Casimir bounds for V₉ as a 9-site fragment of the face-centred cubic lattice

Sites 1, 2, 3, 4, 8, 9 are V³⁺ (s = 1); sites 5, 6, 7 are V⁴⁺ (s = 1/2). H = Σ J Sᵢ·Sⱼ over 15 bonds (model values, cm⁻¹):
J = 40 on 2–5, 2–6, 2–7, 3–7, 5–8, 5–9, 6–9, 7–9
J = 30 on 1–3, 1–4, 2–3, 4–8, 8–9
J = 20 on 5–6, 6–7
Bound E₀, the lowest of its 5832 energies, by splitting H into solvable pieces.

Bounds are rounded outwards (lower ones down, upper ones up). Gaps, the slack and its shares come from the printed numbers.

If H is a sum of pieces, E₀ is at least the sum of their lowest eigenvalues. S(A) sums the spins on the sites A, so S(A)² = Σ s(s+1) + 2Σ Sᵢ·Sⱼ. Two such spins of sizes a and b, coupled to c (written a ⊗ b → c), have S(A)·S(B) = [c(c+1) − a(a+1) − b(b+1)]/2. Images are under (1 4)(2 9)(3 8)(5 7).

Minimizing each bond, E₀ ≥ −5×30×1×(1 + 1) − 8×40×(1/2)×(1 + 1) − 2×20×(1/2)×(1/2 + 1) = −650. That would need S₂·S(3,5,6,7) = −2 − 3×1 = −5, below its minimum −3.5.

A star is a site with some of its neighbours. A linear program shares the couplings among stars:
  15 S₂·S(3,5,6,7) ≥ −15×1×(5/2 + 1) = −52.5; likewise S₉·S(5,6,7,8)
  20 S₆·S(2,5,7,9) ≥ −20×(1/2)×(3 + 1) = −40
  15 S₃·S(1,2,7) ≥ −15×1×(5/2 + 1) = −52.5; likewise S₈·S(4,5,9)
  25 S₅·S(2,8,9) ≥ −25×(1/2)×(3 + 1) = −50; likewise S₇·S(2,3,9)
  15 S₁·S(3,4) ≥ −15×1×(2 + 1) = −45; likewise S₄·S(1,8)
  5 S₆·S(2,9) ≥ −5×(1/2)×(2 + 1) = −7.5
Pairs in several pieces get their full J: 2×15 = 30 on 1–3, 1–4, 2–3; 25 + 15 = 40 on 2–5, 2–7, 3–7; 20 + 15 + 5 = 40 on 2–6 (and pairs equivalent by symmetry). So E₀ ≥ −2×52.5 − 40 − 2×52.5 − 2×50 − 2×45 − 7.5 = −447.5. No weights do better: ⟨Sᵢ·Sⱼ⟩ = −1 on 1–3, 4–8; −2 on 1–4; −1.625 on 2–3, 8–9; −0.5 on 2–5, 7–9; −0.75 on 2–6, 6–9; −0.625 on 2–7, 5–9; −0.875 on 3–7, 5–8; −0.25 on 5–6, 6–7 obeys all such inequalities at this energy. But it makes S(2,3,7)² = 4.75 + 2×(−1.625 − 0.625 − 0.875) = −1.5, below its minimum 0.75.

Adding triangles:
  20 S₅·S(2,8,9) ≥ −20×(1/2)×(3 + 1) = −40; likewise S₇·S(2,3,9)
  15 S₁·S(3,4) ≥ −15×1×(2 + 1) = −45; likewise S₄·S(1,8)
  10 S(2,3,7)² ≥ 10×(1/2)×(3/2) = 7.5; likewise S(5,8,9)²
  10 S(2,5,6)² ≥ 0; likewise S(6,7,9)²
  10 S₃·S(1,2) ≥ −10×1×(2 + 1) = −30; likewise S₈·S(4,9)
  20 S₆·S(2,9) ≥ −20×(1/2)×(2 + 1) = −30
  5 S₁·S₃ ≥ −5×1×(1 + 1) = −10; likewise S₄·S₈
Pairs in several pieces get their full J: 15 + 10 + 5 = 30 on 1–3; 2×15 = 30 on 1–4; 20 + 10 = 30 on 2–3; 2×20 = 40 on 2–5, 2–6, 2–7, 3–7 (and pairs equivalent by symmetry). Subtract the squares' s(s+1) terms, 60×0.75 + 60×2 = 165. So E₀ ≥ −2×40 − 2×45 + 2×7.5 − 2×30 − 30 − 2×10 − 165 = −430. Bicliques such as S(2,9)·S(5,6,7) gain nothing.

Any state's mean energy bounds E₀ from above. A collinear state with 3…7 down frustrates 3–7, 5–6, 6–7, 8–9 and gives −4×30 − 7×20 + 2×5 + 20 + 30 = −200. In a coupled state Sᵢ acts as gᵢS(A) (projection theorem), with g = 1 at first. Joining A to B adds the energy K times the product S(A)·S(B), where K = Σ J gᵢgⱼ over the bonds between them:
  Align S(5,6,7) to 3/2: g = 1/3, inner bonds 2×20×0.25 = 10.
  S₂ with S(5,6,7), 1 ⊗ 3/2 → 1/2: product (0.75 − 2 − 3.75)/2 = −2.5, K = 3×40×(1/3) = 40, energy −100; g scales by (2 − 2.5)/0.75 = −2/3 and 5/3.
  S(2,5,6,7) with S₉, 1/2 ⊗ 1 → 1/2: product (0.75 − 0.75 − 2)/2 = −1, K = 3×40×(5/9) = 200/3, energy −200/3; g scales by (0.75 − 1)/0.75 = −1/3 and 4/3.
  S(2,5,6,7,9) with S₈, 1/2 ⊗ 1 → 1/2: product (0.75 − 0.75 − 2)/2 = −1, K = 40×(−5/27) + 30×(4/3) = 880/27, energy −880/27; g scales by (0.75 − 1)/0.75 = −1/3 and 4/3.
  S(2,5…9) with S₄, 1/2 ⊗ 1 → 1/2: product (0.75 − 0.75 − 2)/2 = −1, K = 30×(4/3) = 40, energy −40; g scales by (0.75 − 1)/0.75 = −1/3 and 4/3.
  S(2,4…9) with S₃, 1/2 ⊗ 1 → 3/2: product (3.75 − 0.75 − 2)/2 = 0.5, K = 30×(2/81) + 40×(−5/243) = −20/243, energy −10/243; g scales by (0.75 + 0.5)/3.75 = 1/3 and 2/3.
  S₁ with S(2…9), 1 ⊗ 3/2 → 1/2: product (0.75 − 2 − 3.75)/2 = −2.5, K = 30×(2/3) + 30×(4/9) = 100/3, energy −250/3.
So E₀ ≤ 10 − 100 − 200/3 − 880/27 − 40 − 10/243 − 250/3 < −312.63, with S = 1/2.

method | certified E₀ | relative gap to −336.25
15 bonds | ≥ −650.00 | 93%
+ 65 stars | ≥ −447.50 | 33%
+ 6 triangles | ≥ −430.00 | 28%
+ 9 bicliques | ≥ −430.00 | 28%
+ mixtures of S(A)², S(B)², S(A)·S(B) (0.4 s) | ≥ −364.36 | 8.4%
SDP, ⟨O†O⟩ ≥ 0 for O linear in the spins (20 moments, <0.1 s) | ≥ −498.96 | 48%
SDP, O quadratic (311 moments, 0.2 s) | ≥ −351.22 | 4.5%
collinear | ≤ −200.00 | 41%
coupled | ≤ −312.63 | 7.0%
diagonalization (blocks ≤ 272, <0.1 s) | −336.26 to −336.25 | 0

Uncertified ⟨Sᵢ·Sⱼ⟩, averaged over images, in the ground state (coupled state in brackets): −1.552 (−1.500) on 1–3, −1.286 (−1.111) on 1–4, −0.668 (−0.660) on 2–3, −0.755 (−0.694) on 2–5, −0.695 (−0.694) on 2–6, −0.354 (−0.694) on 2–7, −0.351 (0.087) on 3–7, 0.198 (0.250) on 5–6. The last split's slack, −336.25 + 430 = 93.75, divides among its pieces by how far their means in that state (from unrounded correlations) exceed their minima:
piece | mean | minimum | share with images
10 S(2,3,7)² | 20 | 7.5 | 27%
20 S₅·S(2,8,9) | −29.2 | −40 | 23%
10 S(2,5,6)² | 10.0 | 0 | 21%
10 S₃·S(1,2) | −22.2 | −30 | 17%
15 S₁·S(3,4) | −42.6 | −45 | 5%
5 S₁·S₃ | −7.8 | −10 | 5%
20 S₆·S(2,9) | −27.8 | −30 | 2%

Diagonalization finds S = 1/2 for the ground state. It puts other total spins, led by 3/2, above −308.41, so at least 27.84 cm⁻¹ higher.